Rydberg blockade on a 29-site patch of the square lattice, at detuning Δ = 0

29 atoms sit on a square grid of spacing 1 (dots are empty):
  .  .  .  .  1  2  .
  .  .  .  .  3  4  5
  .  .  .  .  6  7  8
  .  .  .  9 10 11  .
 12 13 14 15 16 17 18
 19 20 21 22 23 24 25
  . 26 27  . 28 29  .
A radius of 2.1 blockades 107 pairs. No such pair may be doubly excited. In units of half the Rabi frequency, H = −Σ σˣᵢ − Δk on the allowed configurations, where k counts excited atoms and Δ = 0. Bound the lowest energy E₀.

Bounds, including those on Hψ/ψ, ⟨k⟩ and the cliques' levels, are rounded outwards (lower ones down, upper ones up). Widths come from the printed bounds.

Keeping the blockade only inside the cliques {1,6}, {2,3,4,5,7}, {8,11,18}, {9,10,15,16}, {12,14}, {13,19,20,21,26}, {17,23,24,25,29}, {22,27,28} enlarges the space, which can only lower the energy. Each clique is then a superatom whose drive grows as √size, with lowest level −√5 > −2.237, −√4 = −2, −√3 > −1.733 and −√2 > −1.415, so E₀ ≥ −3×2.237 − 2 − 2×1.733 − 2×1.415 = −15.007.

Off-diagonal elements are ≤ 0, so E₀ ≥ min Hψ/ψ for any ψ > 0 (Barta). The N(k) configurations with k excitations leave at most F(k) atoms free to be excited. Take ψ = 0.53ᵏ. Then Hψ/ψ (last column) is lowest for an excited set that leaves the most free:
k | N | such a set | its free atoms | F | −k/0.53 − 0.53F ≥
0 | 1 | {} | {1…29} | 29 | −15.37
1 | 29 | {1} | {5,7…29} | 24 | −14.61
2 | 299 | {1,5} | {9…29} | 21 | −14.91
3 | 1375 | {1,5,12} | {9,10,11,15,16,17,18,21…29} | 16 | −14.15
4 | 2925 | {1,5,12,26} | {9,10,11,15,16,17,18,22,23,24,25,28,29} | 13 | −14.44
5 | 2809 | {1,5,10,18,29} | {12,13,14,19,20,21,22,26,27} | 9 | −14.21
6 | 1090 | {1,5,10,12,18,29} | {21,22,26,27} | 4 | −13.45
7 | 126 | {1,5,10,12,18,22,26} | {29} | 1 | −13.74
8 | 2 | {1,5,10,12,18,22,26,29} | {} | 0 | −15.1
So this ψ gives E₀ ≥ −15.37. From above, ψ = 0.45ᵏ weights the rows by N×0.2025ᵏ, mostly k = 0 (2.7%), k = 1 (16.1%), k = 2 (33.6%), k = 3 (31.3%), k = 4 (13.5%) and k = 5 (2.6%). The unrounded weights give ⟨k⟩ ≥ 2.453, so E₀ ≤ −(2/0.45)⟨k⟩ ≤ −10.90.

Now let ψ be any function of k. Barta gives E₀ ≥ −14.32 if every ratio r(k) = ψ(k+1)/ψ(k) has F(k)r(k) ≤ 14.32 − k/r(k−1). Rounding each down:
  r(0) = 14.32/29 → 0.493
  r(1) = (14.32 − 1/0.493)/24 → 0.512
  r(2) = (14.32 − 2/0.512)/21 → 0.495
  r(3) = (14.32 − 3/0.495)/16 → 0.516
  r(4) = (14.32 − 4/0.516)/13 → 0.505
  r(5) = (14.32 − 5/0.505)/9 → 0.491
  r(6) = (14.32 − 6/0.491)/4 → 0.525
  r(7) = (14.32 − 7/0.525)/1 → 0.986
and finally 14.32 − 8/0.986 ≈ 6.2 ≥ 0. This is a tridiagonal eigenproblem with squared off-diagonals (k+1)F(k) = 29, 48, 63, 64, 65, 54, 28, 8. Rayleigh's upper bound replaces F(k) by its mean (k+1)N(k+1)/N(k), giving 29, 2²×299/29 ≈ 41.2, 3²×1375/299 ≈ 41.4, 4²×2925/1375 ≈ 34.0, 5²×2809/2925 ≈ 24.0, 6²×1090/2809 ≈ 14.0, 7²×126/1090 ≈ 5.66, 8²×2/126 ≈ 1.02.

Barta's and Rayleigh's bounds, each optimized separately, with parameters counted after symmetry and widths relative to the 11.2659 that driving provably gains:
  ψ(k), from the two tridiagonal eigenvalues (8 parameters): [−14.3109, −10.9488], 30%
  a factor per excited atom (16 parameters, 0.1 s): [−13.8852, −11.2050], 24%
  × a function of k (23 parameters, 0.4 s): [−12.8043, −11.2197], 14%
  × a factor per free atom (39 parameters, 1 s): [−11.5234, −11.2634], 2.3%
  × pair factors at distance 2 in the blockade graph (104 parameters, 12 s): [−11.3828, −11.2644], 1.1%
  eigenvector (all 8656 configurations): [−11.2660, −11.2659]

Elsewhere ψ(k) gives [−5.92, −5.31] at Δ = −4, [−23.21, −17.79] at Δ = 2 and [−160.41, −160.05] at Δ = 20. For large Δ the ends approach −8Δ − 8/Δ and −8Δ − 1.02/Δ.